BN¹¹⁺ at a bond length of 0.6, lowest π state: bounding the mean inverse distance from the nucleus of charge 5 from both sides by a moment bootstrap

An electron moves around two fixed nuclei on the z axis: A, of charge 7, at z = −0.3, and B, of charge 5, at z = 0.3. Its distances are a from A and b from B. E is the lowest level with angular momentum 1 about the z axis. In atomic units, without the constant Coulomb energy between A and B,
  H = −∇²/2 + V, with V = −7/a − 5/b.
Take it as known from a trial state that E ≤ −13.26805. The trial state's other means are not bounds, however. The task is to bound the mean inverse distance from the nucleus of charge 5 in the exact state, without a basis set.

Use the prolate spheroidal coordinates λ = 5(a + b)/3 and μ = 5(a − b)/3, and let p = λ² − μ², so that λ ≥ 1, −1 ≤ μ ≤ 1 and V = 20μ/(3p) − 40λ/p. The lowest state is unique and has no nodes beyond those that its symmetry forces, so it is χ times a function of λ and μ, where χ = x + iy. As ∇²χ = 0, ∇²(χf) = χΔf, where Δf = ∇²f + 2∇χ·∇f/χ. Then
  |∇λ|² = 100(λ² − 1)/(9p), |∇μ|² = 100(1 − μ²)/(9p), ∇λ·∇μ = 0, Δλ = 400λ/(9p), Δμ = −400μ/(9p).
The quantity to bound is the mean of O = 10λ/(3p) + 10μ/(3p). In the trial state, which comes from a large variational calculation, this mean is about 1.672 (computed).

Let ψ be the lowest state, ⟨X⟩ the mean of X with weight |ψ|², and g = ∇ ln(ψ/χ). For any function f, ⟨f(H − E)⟩ = 0, which after integrating by parts reads
  ⟨f|g|²/2 + f(V − E) − Δf/4⟩ = 0.
For any vector field Y, integrating by parts gives
  ⟨Y·g + div Y/2⟩ = 0,
where div includes the weight |χ|², so that div(h∇v) = ∇h·∇v + hΔv. Here Y and ∇f must stay bounded near the charges, have no jumps, and grow at most like a power, so that no boundary term is left. The bootstrap keeps a few of these identities, forgets that they come from a wave function, and allows any probability distribution of the configuration and of g that satisfies them. The bound is the most extreme mean of any allowed distribution. An identity that this distribution already satisfies can't improve it alone. One that it violates may not either, if other distributions tie with it. To prove a bound, add the identities with multipliers, so that f and Y become sums. Completing the square in g gives
  ⟨f(V − E) − Δf/4 + div Y/2 − |Y|²/(2f)⟩ ≤ 0, provided that f ≥ 0.
As f ≥ 0, this stays true with E raised to −13.26805. Call the function in these brackets U. Then if O + U ≥ C everywhere, ⟨O⟩ ≥ C, and if O − U ≤ C everywhere, ⟨O⟩ ≤ C. “Proved” means that this was verified rigorously for all configurations by Bernstein subdivision. Proved bounds are rounded outwards. Limits are for ε → 0⁺, and a vanishing probability can still add to a mean that is large there. The distributions are rounded, so they meet even the kept identities only to within about 3% of their terms.

Each round scans a list of 26 simple identities (27 for the upper bound) for single additions, taking each f with its matching Y. It also looks for groups, by adding all the identities up to some degree and, if they gain, dropping the least useful in turn. It sets aside additions that gain too little, are numerically doubtful, or would bring more than 6 new identities or 14 in all. Of the rest it keeps the one with the largest estimate of ln(old gap/new gap)/(n + 1), even if another has a better bound. Here n is the number of identities added, and the gap is to the trial state's mean of O. Any other additions shown are picked afterwards, and only if their bounds are worse and don't nearly tie. The tests on the distributions also come afterwards, and play no part in the choice.

First the lower bound. Start with (1) and (2):
  (1) f = 1: ⟨|g|²⟩/2 + 20⟨μ/p⟩/3 − 40⟨λ/p⟩ − E = 0.
  (2) Y = ∇λ: ⟨∇λ·g⟩ + 200⟨λ/p⟩/9 = 0.
These alone give nothing beyond the range of O itself (computed).

Round 1. Some of the candidate identities:
  (3) Y = ∇μ: ⟨∇μ·g⟩ − 200⟨μ/p⟩/9 = 0.
  (4) Y = μ∇λ: ⟨μ∇λ·g⟩ + 200⟨λμ/p⟩/9 = 0.
Adding identities to those kept so far would give (computed):
  (3): ⟨O⟩ ≥ 1.43
  (4): no gain (meaning under about 1% of what is left to gain)
Keep (3). With f = 0.2 and Y = 0.21∇λ + 0.21∇μ, ⟨O⟩ ≥ 1.42 is proved.
The allowed distribution with the smallest ⟨O⟩ is about this one (computed), which no wave function has:
  probability 0.825 at λ = 3, μ = −1 (on the axis, 0.60 from A), with g = −1.05∇λ − 1.05∇μ
  probability 0.094 at λ = 3, μ = 0 (in the midplane), with g = −1.05∇λ − 1.05∇μ
  probability 0.081 at λ = 1, μ = 0 (between A and B, in the midplane), with g = −1.05∇λ − 1.05∇μ
  probability 0.11ε at λ = 1 + ε, μ = 1 (at B), with g = −1.05∇λ − 1.05∇μ

Round 2. Some of the candidate identities, tested on this distribution with E = −13.26805:
  (5) Y = μ∇μ: ⟨μ∇μ·g⟩ + 50⟨1/p⟩/9 − 250⟨μ²/p⟩/9 = 0.
    Here the left side is 0 + 1.39 − 4.39 ≈ −3.00.
  (4) as above.
    Here the left side is 9.63 − 5.65 ≈ 3.98.
  (6) f = λ: ⟨λ|g|²⟩/2 − 100⟨λ/p⟩/9 − 40⟨λ²/p⟩ + 20⟨λμ/p⟩/3 − E⟨λ⟩ = 0.
    Here the left side is 17.4 − 5.3 − 46.3 − 1.7 + 37.7 ≈ 1.8.
  (7) Y = λ∇λ: ⟨λ∇λ·g⟩ + 250⟨λ²/p⟩/9 − 50⟨1/p⟩/9 = 0.
    Here the left side is −31.8 + 32.2 − 1.4 ≈ −1.0.
  (8) f = μ: ⟨μ|g|²⟩/2 + 100⟨μ/p⟩/9 − 40⟨λμ/p⟩ + 20⟨μ²/p⟩/3 − E⟨μ⟩ = 0.
    Here the left side is −5.1 − 0.5 + 10.2 + 1.1 − 10.9 ≈ −5.2.
  (9) Y = λ∇μ: ⟨λ∇μ·g⟩ − 200⟨λμ/p⟩/9 = 0.
    Here the left side is −1.31 + 5.65 ≈ 4.34.
Adding identities to those kept so far would give (computed):
  (5): ⟨O⟩ ≥ 1.465
  (4): no gain
  (6) and (7): no gain
  (4), (5), (6), (7), (8) and (9): ⟨O⟩ ≥ 1.603
Keep (4), (5), (6), (7), (8) and (9). Leaving one of them out would give, for example (computed):
  (4), (5), (6), (8) and (9) alone: ⟨O⟩ ≥ 1.516
  (4), (5), (6), (7) and (8) alone: ⟨O⟩ ≥ 1.560
With f = 0.3455 + 0.1165λ − 0.136μ and Y = (0.438 + 0.18λ − 0.23μ)∇λ + (0.02 + 0.14λ − 0.24μ)∇μ, ⟨O⟩ ≥ 1.602 is proved.
The allowed distribution with the smallest ⟨O⟩ is about this one (computed), which no wave function has:
  probability 0.37 at λ = 1.49, μ = −0.31 (0.35 from A), with g = −1.39∇λ − 0.54∇μ
  probability 0.28 at λ = 2.39, μ = 0.43 (0.59 from B), with g = −1.36∇λ − 0.445∇μ
  probability 0.2 at λ = 2.62, μ = −1 (on the axis, 0.49 from A), with g = −1.45∇λ − 0.797∇μ
  probability 0.15 at λ = 2.2, μ = 0.29 (0.57 from B), with g = −1.36∇λ − 0.459∇μ
  probability 0.11ε at λ = 1/ε + 1, μ = 0 (far away, in the midplane), with g = −1.55∇λ − 1.2∇μ

Round 3. Some of the candidate identities, tested on this distribution with E = −13.26805:
  (10) Y = λμ∇μ: ⟨λμ∇μ·g⟩ + 50⟨λ/p⟩/9 − 250⟨λμ²/p⟩/9 = 0.
    Here the left side is 0.13 + 3.00 − 3.96 ≈ −0.83.
  (11) f = λ²: ⟨λ²|g|²⟩/2 + 50⟨1/p⟩/9 − 250⟨λ²/p⟩/9 − 40⟨λ³/p⟩ + 20⟨λ²μ/p⟩/3 − E⟨λ²⟩ = 0.
    Here the left side tends to +∞.
  (12) Y = λ²∇λ: ⟨λ²∇λ·g⟩ + 100⟨λ³/p⟩/3 − 100⟨λ/p⟩/9 = 0.
    Here the left side tends to −∞.
  (13) Y = λ²∇μ: ⟨λ²∇μ·g⟩ − 200⟨λ²μ/p⟩/9 = 0.
    Here the left side is −3.98 + 4.12 ≈ 0.14.
Adding identities to those kept so far would give (computed):
  (10): ⟨O⟩ ≥ 1.637
  (11) and (12): ⟨O⟩ ≥ 1.624
  (13): ⟨O⟩ ≥ 1.605
Keep (10). With f = 0.2917 + 0.1851λ − 0.1156μ and Y = (0.3828 + 0.286λ − 0.18μ)∇λ + (0.14 + 0.1λ − 0.12μ − 0.07λμ)∇μ, ⟨O⟩ ≥ 1.635 is proved.
The allowed distribution with the smallest ⟨O⟩ is about this one (computed), which no wave function has:
  probability 0.53 at λ = 2.22, μ = −0.57 (0.50 from A), with g = −1.46∇λ − 0.675∇μ
  probability 0.4 at λ = 1.58, μ = 0.13 (0.44 from B), with g = −1.43∇λ − 0.471∇μ
  probability 0.07 at λ = 3.6, μ = 1 (on the axis, 0.78 from B), with g = −1.46∇λ − 0.15∇μ
  probability 0.086ε at λ = 1/ε + 1, μ = 0 (far away, in the midplane), with g = −1.55∇λ − 0.54∇μ
  probability 0.047ε at λ = 1, μ = ε − 1 (at A), with g = −1.43∇λ − 0.726∇μ

Round 4. Some of the candidate identities, tested on this distribution with E = −13.26805:
  (14) Y = μ²∇μ: ⟨μ²∇μ·g⟩ + 100⟨μ/p⟩/9 − 100⟨μ³/p⟩/3 = 0.
    Here the left side is −0.20 − 0.69 + 1.29 ≈ 0.40.
  (15) Y = μ²∇λ: ⟨μ²∇λ·g⟩ + 200⟨λμ²/p⟩/9 = 0.
    Here the left side is −3.58 + 2.93 ≈ −0.65.
  (16) f = λμ: ⟨λμ|g|²⟩/2 + 20⟨λμ²/p⟩/3 − 40⟨λ²μ/p⟩ − E⟨λμ⟩ = 0.
    Here the left side is −3.44 + 0.88 + 8.75 − 4.46 ≈ 1.73.
  (17) Y = λμ∇λ: ⟨λμ∇λ·g⟩ + 250⟨λ²μ/p⟩/9 − 50⟨μ/p⟩/9 = 0.
    Here the left side is 4.41 − 6.08 + 0.35 ≈ −1.32.
Adding identities to those kept so far would give (computed):
  (14): ⟨O⟩ ≥ 1.652
  (15): ⟨O⟩ ≥ 1.642
  (16) and (17): ⟨O⟩ ≥ 1.643
Keep (14). With f = 0.24558 + 0.1631λ − 0.2627μ and Y = (0.3071 + 0.252λ − 0.406μ)∇λ + (−0.0134 + 0.13λ − 0.15μ − 0.06λμ + 0.07μ²)∇μ, ⟨O⟩ ≥ 1.65 is proved.

Now the upper bound. Start with (1) and (2).
With f = 0.5 and Y = 1.05∇λ, ⟨O⟩ ≤ 5.7 is proved.
The allowed distribution with the largest ⟨O⟩ is about this one (computed), which no wave function has:
  probability 0.66 at λ = 3, μ = −1 (on the axis, 0.60 from A), with g = −2.1∇λ
  probability 0.34 at λ = 3, μ = 1 (on the axis, 0.60 from B), with g = −2.1∇λ
  probability 1.4ε at λ = 1 + ε, μ = 1 (at B), with g = −2.1∇λ

Round 1. Some of the candidate identities, tested on this distribution with E = −13.26805:
  (4) as above.
    Here the left side is 7.5 + 12.9 ≈ 20.4.
  (3) as above.
    Here the left side is 0 − 14.7 ≈ −14.7.
  (5) as above.
    Here the left side is 0 + 4.6 − 22.9 ≈ −18.3.
  (11) as above.
    Here the left side is 221 + 5 − 51 − 163 + 2 + 119 ≈ 133.
  (12) as above.
    Here the left side is −210 + 136 − 12 ≈ −86.
  (6) as above.
    Here the left side is 73.5 − 11.9 − 73.0 + 3.9 + 39.8 ≈ 32.3.
  (7) as above.
    Here the left side is −70.0 + 50.7 − 4.6 ≈ −23.9.
Adding identities to those kept so far would give (computed):
  (4): no gain
  (3): ⟨O⟩ ≤ 4.5
  (5): ⟨O⟩ ≤ 2.0
  (11) and (12): no gain
  (6) and (7): no gain
Keep (5). With f = 0.5 and Y = 0.8∇λ − 0.33μ∇μ, ⟨O⟩ ≤ 1.97 is proved.
The allowed distribution with the largest ⟨O⟩ is about this one (computed), which no wave function has:
  probability 0.54 at λ = 1.81, μ = −0.49 (0.40 from A), with g = −1.6∇λ − 0.32∇μ
  probability 0.46 at λ = 1.81, μ = 0.51 (0.39 from B), with g = −1.6∇λ + 0.34∇μ

Round 2. Some of the candidate identities, tested on this distribution with E = −13.26805:
  (3) as above.
    Here the left side is −0.054 + 0.208 ≈ 0.154.
  (6) as above.
    Here the left side is 19.6 − 6.6 − 43.3 − 0.1 + 24.0 ≈ −6.4.
  (11) as above.
    Here the left side is 35.5 + 1.8 − 30.1 − 78.4 − 0.2 + 43.5 ≈ −27.9.
  (8) as above.
    Here the left side is −0.304 − 0.104 + 0.678 + 0.549 − 0.398 ≈ 0.421.
  (4) as above.
    Here the left side is 0.379 − 0.377 ≈ 0.002.
  (12) as above.
    Here the left side is −43.8 + 65.3 − 6.6 ≈ 14.9.
Adding identities to those kept so far would give (computed):
  (4) and (8): ⟨O⟩ ≤ 1.949
  (11) and (12): no gain
  (3): no gain
  (3), (6) and (11): ⟨O⟩ ≤ 1.804
Keep (3), (6) and (11). Leaving one of them out would give, for example (computed):
  (3) and (6) alone: no gain
  (3) and (11) alone: no gain
With f = 0.941 − 0.075λ + 0.01λ² and Y = 1.25∇λ + (0.13 − 0.49μ)∇μ, ⟨O⟩ ≤ 1.811 is proved.
The allowed distribution with the largest ⟨O⟩ is about this one (computed), which no wave function has:
  probability 0.47 at λ = 1.53, μ = −0.43 (0.33 from A), with g = −1.47∇λ − 0.4∇μ
  probability 0.4 at λ = 2.91, μ = 0.57 (0.70 from B), with g = −1.55∇λ + 0.18∇μ
  probability 0.13 at λ = 1.66, μ = 0.67 (0.30 from B), with g = −1.48∇λ + 0.23∇μ

Round 3. Some of the candidate identities, tested on this distribution with E = −13.26805:
  (18) f = μ²: ⟨μ²|g|²⟩/2 − 50⟨1/p⟩/9 + 250⟨μ²/p⟩/9 − 40⟨λμ²/p⟩ + 20⟨μ³/p⟩/3 − E⟨μ²⟩ = 0.
    Here the left side is 2.82 − 1.80 + 2.27 − 6.00 + 0.06 + 3.65 ≈ 1.00.
  (15) as above.
    Here the left side is −3.67 + 3.34 ≈ −0.33.
  (4) as above.
    Here the left side is −2.64 + 0.02 ≈ −2.62.
  (7) as above.
    Here the left side is −28.4 + 30.0 − 1.8 ≈ −0.2.
  (9) as above.
    Here the left side is −0.884 − 0.016 ≈ −0.900.
  (8) as above.
    Here the left side is 2.03 − 0.31 − 0.03 + 0.54 + 1.50 ≈ 3.73.
Adding identities to those kept so far would give (computed):
  (4): ⟨O⟩ ≤ 1.801
  (7): no gain
  (9): ⟨O⟩ ≤ 1.800
  (4) and (8): ⟨O⟩ ≤ 1.798
  (15) and (18): ⟨O⟩ ≤ 1.772
Keep (15) and (18). Leaving one of them out would give, for example (computed):
  (18) alone: ⟨O⟩ ≤ 1.803
  (15) alone: no gain
With f = 0.966 − 0.076λ + 0.01λ² + 0.088μ² and Y = (1.28 + 0.13μ²)∇λ + (0.14 − 0.42μ)∇μ, ⟨O⟩ ≤ 1.776 is proved.
The allowed distribution with the largest ⟨O⟩ is about this one (computed), which no wave function has:
  probability 0.536 at λ = 1.55, μ = −0.32 (0.37 from A), with g = −1.47∇λ − 0.31∇μ
  probability 0.35 at λ = 2.93, μ = 0.27 (0.80 from B), with g = −1.54∇λ − 0.032∇μ
  probability 0.057 at λ = 1.69, μ = 1 (on the axis, 0.21 from B), with g = −1.48∇λ + 0.29∇μ
  probability 0.052 at λ = 2.9, μ = 1 (on the axis, 0.57 from B), with g = −1.54∇λ + 0.31∇μ
  probability 0.005 at λ = 1.3, μ = −1 (on the axis, 0.090 from A), with g = −1.45∇λ − 0.576∇μ

Round 4. Some of the candidate identities, tested on this distribution with E = −13.26805:
  (4) as above.
    Here the left side is −1.48 − 0.45 ≈ −1.93.
  (19) f = μ³: ⟨μ³|g|²⟩/2 − 50⟨μ/p⟩/3 + 50⟨μ³/p⟩ − 40⟨λμ³/p⟩ + 20⟨μ⁴/p⟩/3 − E⟨μ³⟩ = 0.
    Here the left side is 1.27 + 0.55 + 1.18 − 2.13 + 0.32 + 1.24 ≈ 2.43.
  (20) Y = μ³∇λ: ⟨μ³∇λ·g⟩ + 200⟨λμ³/p⟩/9 = 0.
    Here the left side is −1.68 + 1.19 ≈ −0.49.
  (8) as above.
    Here the left side is 1.14 − 0.37 + 0.81 + 0.48 + 0.36 ≈ 2.42.
Adding identities to those kept so far would give (computed):
  (4), (19) and (20): ⟨O⟩ ≤ 1.745
  (4) and (8): ⟨O⟩ ≤ 1.756
  (4): ⟨O⟩ ≤ 1.767
Keep (4), (19) and (20). Leaving one of them out would give, for example (computed):
  (4) and (19) alone: ⟨O⟩ ≤ 1.763
  (4) and (20) alone: ⟨O⟩ ≤ 1.767
With f = 1.6642 − 0.133λ + 0.018λ² + 0.13μ² + 0.022μ³ and Y = (2.14 − 0.005μ + 0.2μ² + 0.03μ³)∇λ + (0.36 − 0.67μ)∇μ, ⟨O⟩ ≤ 1.749 is proved.

Together, 1.65 ≤ ⟨O⟩ ≤ 1.749.